Certifying the spin gap of a C₁₄H₁₄ hydrocarbon with one hexagon in the Hubbard model

The molecule is C₁₄H₁₄, with the SMILES C=CC=C1C(=C)C=CC(=C)C1=CC=C. Its 14 carbons, numbered in that order, have one π orbital each, and the 14 bonds are 1–2–3–4–5–6, 7–8–9–10, 11–12–13–14, 4–11, 5–7 and 9–11. The Hamiltonian is H = −t Σ hᵢⱼ + U Σ nᵢ↑nᵢ↓, where hᵢⱼ = Σσ (c†ᵢσ cⱼσ + h.c.) hops along a bond. Here t = 1 and U = 2, so energies are in units of t.

For 14 π electrons in this finite lattice model, E(M) is the lowest energy with Sᶻ = M, that is, with total spin at least M. Is the ground state a singlet, and by what margin?

Bounds are rounded outwards (lower ones down, upper ones up). Gaps and percentages come from the rounded numbers.

The Hückel levels are ±2.366, ±1.686, ±1.582, ±1.347, ±1, ±0.388 and ±0.303, so 14 free electrons close a shell below a gap of 0.606. Atom by atom, the frontier orbitals are (0.44, 0.13, −0.40, −0.26, 0.07, 0.22, 0.05, −0.05, −0.07, −0.22, 0.26, 0.40, −0.13, −0.44) at −0.303 and (0.44, −0.13, −0.40, 0.26, 0.07, −0.22, −0.05, −0.05, 0.07, −0.22, 0.26, −0.40, −0.13, 0.44) at 0.303. Atoms 1, 3, 5, 8, 10, 11 and 13 form one sublattice, against seven in the other, so Lieb's theorem gives S = 0, but not the size of the gap.

Free electrons have −17.34 at M = 0 and −16.74 at M = 1. With the interaction, matrix-product states of bond dimension 200 give E(0) ≤ −11.544 and E(1) ≤ −11.180.

The trial states suggest Δ = E(1) − E(0) ≈ 0.364, but a positive lower bound on Δ needs a lower bound on E(1) above −11.544. We minimize ⟨H⟩ over moments for which ⟨A†B⟩ is a positive semidefinite matrix, and verify the dual solution in interval arithmetic. The sector enters as ⟨A†Z⟩ = 0 for Z = Σnᵢ − 14 and, for M = 1, the total Sᶻ − 1. Moments are averaged over particle–hole conjugation and the twofold symmetry of H. Rung 0 draws A and B from 1, cᵢσ, nᵢ, nᵢ↑nᵢ↓, cᵢ↑cᵢ↓ and the spins Sᵢ, and each later rung adds a family, all together with adjoints, spin-rotated images and i ↔ j.

rung | added | moments | seconds | E(0) ≥ | E(1) ≥ | Δ ≥ | Δ ≤
0 | – | 231 and 399 | 0.3 | −17.345 | −16.738 | −5.194 | 6.165
1 | nᵢ↓cᵢ↑ on the 14 atoms | 301 and 539 | 0.3 | −12.217 | −11.942 | −0.398 | 1.037
2 | Sᶻᵢcⱼ↑ + S⁻ᵢcⱼ↓ on the 14 bonds | 557 and 1072 | 1.3 | −11.848 | −11.545 | −0.001 | 0.668
3 | Sᶻᵢcₖ↑ + S⁻ᵢcₖ↓ on the 18 pairs i, k two bonds apart | 1140 and 2272 | 12 | −11.702 | −11.453 | 0.091 | 0.522
4 | nᵢcⱼ↑ on the 14 bonds | 1712 and 3474 | 40 | −11.691 | −11.426 | 0.118 | 0.511
5 | c†ᵢσ cⱼσ′ and cᵢσ cⱼσ′ on the 14 bonds | 2027 and 4154 | 59 | −11.686 | −11.413 | 0.131 | 0.506

Rung 3 is the first to prove Δ > 0 at these digits, and the last bracket is 103% as wide as the expected gap. So the ground state is a singlet, and these bounds put every other spin at least 0.131 higher. The differences of each rung's two lower bounds, 0.275, 0.303, 0.249, 0.265 and 0.273 from rung 1 on, are only estimates. At rung 2, a rotation-invariant mixture with only ⟨S²⟩ ≥ 2 has 557 moments and gives E(1) ≥ −11.848, a loss of 0.303.

Some uncertified moments at rung 5, beside the symmetry-averaged trial states', are:

moment | M = 0, optimum | M = 0, trial | M = 1, optimum | M = 1, trial
⟨Sᶻ₁⟩ | 0.000 | 0.000 | 0.166 | 0.208
⟨Sᶻ₂⟩ | 0.000 | 0.000 | −0.020 | −0.038
⟨Sᶻ₃⟩ | 0.000 | 0.000 | 0.120 | 0.165
⟨Sᶻ₄⟩ | 0.000 | 0.000 | 0.032 | 0.039
⟨Sᶻ₅⟩ | 0.000 | 0.000 | 0.003 | 0.001
⟨Sᶻ₆⟩ | 0.000 | 0.000 | 0.162 | 0.104
⟨Sᶻ₇⟩ | 0.000 | 0.000 | 0.038 | 0.021
⟨h₁₂⟩ | 1.512 | 1.562 | 1.374 | 1.362
⟨h₂₃⟩ | 0.998 | 0.950 | 1.124 | 1.154
⟨h₃₄⟩ | 1.272 | 1.317 | 1.052 | 0.950
⟨h₄₅⟩ | 0.814 | 0.785 | 0.895 | 0.887
⟨h₄,₁₁⟩ | 0.894 | 0.853 | 1.006 | 1.085
⟨h₅₆⟩ | 1.386 | 1.440 | 1.210 | 1.281
⟨h₅₇⟩ | 0.887 | 0.851 | 0.977 | 0.917
⟨h₇₈⟩ | 1.478 | 1.505 | 1.359 | 1.433

For other values of U the first rungs give these lower bounds on Δ.

U | E(0) ≤ | E(1) ≤ | difference | rung 1 | rung 2 | rung 3
1 | −14.138 | −13.666 | 0.472 | 0.100 | 0.282 | 0.331
4 | −7.930 | −7.691 | 0.239 | −1.019 | −0.371 | −0.166
8 | −4.540 | −4.400 | 0.140 | −1.137 | −0.485 | −0.189
16 | −2.366 | −2.292 | 0.074 | −0.768 | −0.325 | −0.088